Temple's inequality for a quadratic-plus-quartic potential on the line

(a) A particle on the line has H = −d²/dx² + V with V = x⁴/4 + x² (ħ²/2m = 1). E₀ is its lowest energy. Enclose E₀ from the mean and variance of H in simple states, with a proved bound on the next level.
(b) As in (a), with V = 9x⁴ + x².

Bounds are rounded outwards (lower ones down, upper ones up), and energy variances are rounded up. Gaps and percentages come from the rounded numbers as printed.

(a) The ground state has no node, so work among even states. By symmetry all formulas are written for x > 0.

Let E₁ be the next level in this sector. The harmonic potential V₀ = 9x²/4 has levels eₙ = (3/2)(4n + 1). Since
  V − V₀ + 8/5 = x⁴/4 − 5x²/4 + 8/5 = (1/4)(x² − 5/2)² + 3/80 ≥ 0
min–max gives E₁ ≥ 15/2 − 8/5 = 59/10.

If E₁ ≥ ρ, then (H − E₀)(H − ρ) ≥ 0, so a state of mean energy η < ρ and variance σ² gives Temple's bounds η − σ²/(ρ − η) ≤ E₀ ≤ η. Take ρ = 59/10.

For ψ = φ = e^(−5x²/8), (H − 5/4)ψ = (x⁴/4 − 9x²/16)φ. Averaging over the normalized φ², ⟨xⁿ⁺²⟩/⟨xⁿ⟩ = 2(n + 1)/5, so ⟨x²⟩ = 2/5, ⟨x⁴⟩ = 12/25, ⟨x⁶⟩ = 24/25 and ⟨x⁸⟩ = 336/125. Then
  (ψ, (H − 5/4)ψ) = ⟨x⁴/4 − 9x²/16⟩ = 3/25 − 9/40 = −21/200
  ‖(H − 5/4)ψ‖² = ⟨x⁸/16 − 9x⁶/32 + 81x⁴/256⟩ = 21/125 − 27/100 + 243/1600 = 399/8000
so η = 5/4 − 21/200 = 229/200 and σ² = 399/8000 − (21/200)² = 777/20000. Thus E₀ ≥ 229/200 − (777/20000)/(59/10 − 229/200) = 2883/2536 > 1.1368.

So 1.1368 ≤ E₀ ≤ 1.1450, a gap of 0.72% of the zero-point energy. Numerically (uncertified) E₀ ≈ 1.14190. On the same scale the lower bound misses it by 0.45%, and the upper by 0.27%. By Eckart's inequality this state has a squared overlap of at least (ρ − η)/(ρ − E₀) ≥ (951/200)/(59/10 − 1.1368) ≥ 0.9982 with the true one.

(b) The harmonic potential V₀ = 16x² has levels eₙ = 4(4n + 1). Since
  V − V₀ + 25/4 = 9x⁴ − 15x² + 25/4 = 9(x² − 5/6)² ≥ 0
min–max gives E₁ ≥ 20 − 25/4 = 55/4.

Take ρ = 55/4.

For ψ = φ = e^(−3x²/2), (H − 3)ψ = (9x⁴ − 8x²)φ. Averaging over the normalized φ², ⟨xⁿ⁺²⟩/⟨xⁿ⟩ = (n + 1)/6, so ⟨x²⟩ = 1/6, ⟨x⁴⟩ = 1/12, ⟨x⁶⟩ = 5/72 and ⟨x⁸⟩ = 35/432. Then
  (ψ, (H − 3)ψ) = ⟨9x⁴ − 8x²⟩ = 3/4 − 4/3 = −7/12
  ‖(H − 3)ψ‖² = ⟨81x⁸ − 144x⁶ + 64x⁴⟩ = 105/16 − 10 + 16/3 = 91/48
so η = 3 − 7/12 = 29/12 and σ² = 91/48 − (7/12)² = 14/9. Thus E₀ ≥ 29/12 − (14/9)/(55/4 − 29/12) = 155/68 > 2.2794.

For ψ = (1 + x²)φ with φ = e^(−9x²/4), (H − 2)ψ = (9x⁶ − 41x⁴/4 + 5x²/4 + 1/2)φ. Averaging over the normalized φ², ⟨xⁿ⁺²⟩/⟨xⁿ⟩ = (n + 1)/9, so ⟨x²⟩ = 1/9, ⟨x⁴⟩ = 1/27, ⟨x⁶⟩ = 5/243, ⟨x⁸⟩ = 35/2187, ⟨x¹⁰⟩ = 35/2187 and ⟨x¹²⟩ = 385/19683. Then
  ‖ψ‖² = ⟨x⁴ + 2x² + 1⟩ = 1/27 + 2/9 + 1 = 34/27
  (ψ, (H − 2)ψ) = ⟨9x⁸ − 5x⁶/4 − 9x⁴ + 7x²/4 + 1/2⟩ = 35/243 − 25/972 − 1/3 + 7/36 + 1/2 = 233/486
  ‖(H − 2)ψ‖² = ⟨81x¹² − 369x¹⁰/2 + 2041x⁸/16 − 133x⁶/8 − 139x⁴/16 + 5x²/4 + 1/4⟩ = 385/243 − 1435/486 + 71435/34992 − 665/1944 − 139/432 + 5/36 + 1/4 = 6967/17496
so η = 2 + (233/486)/(34/27) = 1457/612 and σ² = (6967/17496)/(34/27) − (233/612)² < 0.172. Thus E₀ ≥ 1457/612 − 0.172/(55/4 − 1457/612) > 2.3655.

So 2.3655 ≤ E₀ ≤ 2.3808, a gap of 0.64% of the zero-point energy. Numerically (uncertified) E₀ ≈ 2.37598. On the same scale the lower bounds 2.2794 and 2.3655 miss it by 4.1% and 0.44%, and the upper bounds 2.4167 and 2.3808 by 1.7% and 0.20%. By Eckart's inequality the last state has a squared overlap of at least (ρ − η)/(ρ − E₀) ≥ (3479/306)/(55/4 − 2.3655) ≥ 0.9986 with the true one.